Proving the ground-state spin of a hexagonal bipyramid as a site energy varies

The eight sites have one orbital each, and the 18 bonds are 1–2–…–7, 1–6, 1–7, 1–8, 2–7, 2–8, 3–7, 3–8, 4–7, 4–8, 5–7, 5–8 and 6–8. The Hamiltonian is H = −t Σ hᵢⱼ + U Σ nᵢ↑nᵢ↓, where hᵢⱼ = Σσ (c†ᵢσ cⱼσ + h.c.) hops along a bond. Here t = −1 and U = 6, so energies are in units of |t|.

Let H(λ) be this Hamiltonian with the energy of sites 1, 2, 3 and 4 lowered by λ. E(S) is the finite model's lowest energy with six electrons and total spin S. Which spin is lowest at each point of 1.5 ≤ λ ≤ 4?

Lower bounds are rounded down, intervals where the spin is proved are rounded inwards, and those that contain a crossing outwards. Percentages come from the printed intervals.

Values on a grid prove nothing in between, but each E is a minimum of functions linear in λ, and so is concave. It therefore lies above the chord through any two lower bounds, between their points, and below the straight line ⟨H(λ)⟩ of any one trial state, whose slope is that state's occupation of the shifted sites, with a minus sign. The lower bounds below come from verified Cholesky factorizations (the numbers of multiplets are 1176 for S = 0 and 1512 for S = 1; 5.4 s in all), and the lines from the lowest state at each point, rounded upwards.

λ | E(0) ≥ | line above E(0) | E(1) ≥ | line above E(1) | other spins ≥
1.5 | −12.7195 | −7.3375 − 3.5879λ | −12.8004 | −7.5868 − 3.4756λ | −11.7881
2 | −14.5496 | −7.0891 − 3.7302λ | −14.5688 | −7.373 − 3.5978λ | −13.5696
2.15 | −15.1122 | −7.0068 − 3.7698λ | −15.1112 | −7.2969 − 3.6345λ | −14.1115
2.4 | −16.0626 | −6.8633 − 3.8329λ | −16.0275 | −7.1578 − 3.6956λ | −15.0223
3 | −18.4052 | −6.484 − 3.9736λ | −18.2892 | −6.7571 − 3.844λ | −17.2446
4 | −22.4919 | −5.6867 − 4.2012λ | −22.2613 | −5.848 − 4.1032λ | −21.0544

The lines above E(0) from λ = 3 and 4 meet at λ ≈ 3.50308, at a height of −20.4038. The nearest rival chord, under E(1), is at −20.2875 there and clears both ends too, so S = 0 on that whole interval. Between λ = 2 and 2.15, the chord under E(0) minus the line −7.373 − 3.5978λ above E(1) goes from 0.0190 to −0.00393, which gives S = 1 from 2 up to 2.124. Between λ = 2.4 and 2.15, the chord under E(1) minus the line −6.8633 − 3.8329λ above E(0) goes from 0.03476 to −0.007165, which gives S = 0 from 2.4 down to 2.193. The points were chosen one at a time, each near the middle of a long stretch that was still open. Using every interval's chords and the lines from its two ends, they decide this much:

point added | proved | share of the range left open
1.5 and 4 | S = 1 on (1.5, 1.68); S = 0 on (3.45, 4) | 71%
3 | S = 1 on (1.5, 1.75); S = 0 on (2.64, 4) | 36%
2 | S = 1 on (1.5, 2.07); S = 0 on (2.55, 4) | 19%
2.4 | S = 1 on (1.5, 2.1); S = 0 on (2.22, 4) | 4.8%
2.15 | S = 1 on (1.5, 2.14); S = 0 on (2.146, 4) | 0.24%

The triplet and the singlet cross somewhere in 2.140 ≤ λ ≤ 2.146. At λ = 2.15 their lines' slopes are −3.6345 and −3.7698, so raising λ favours the singlet.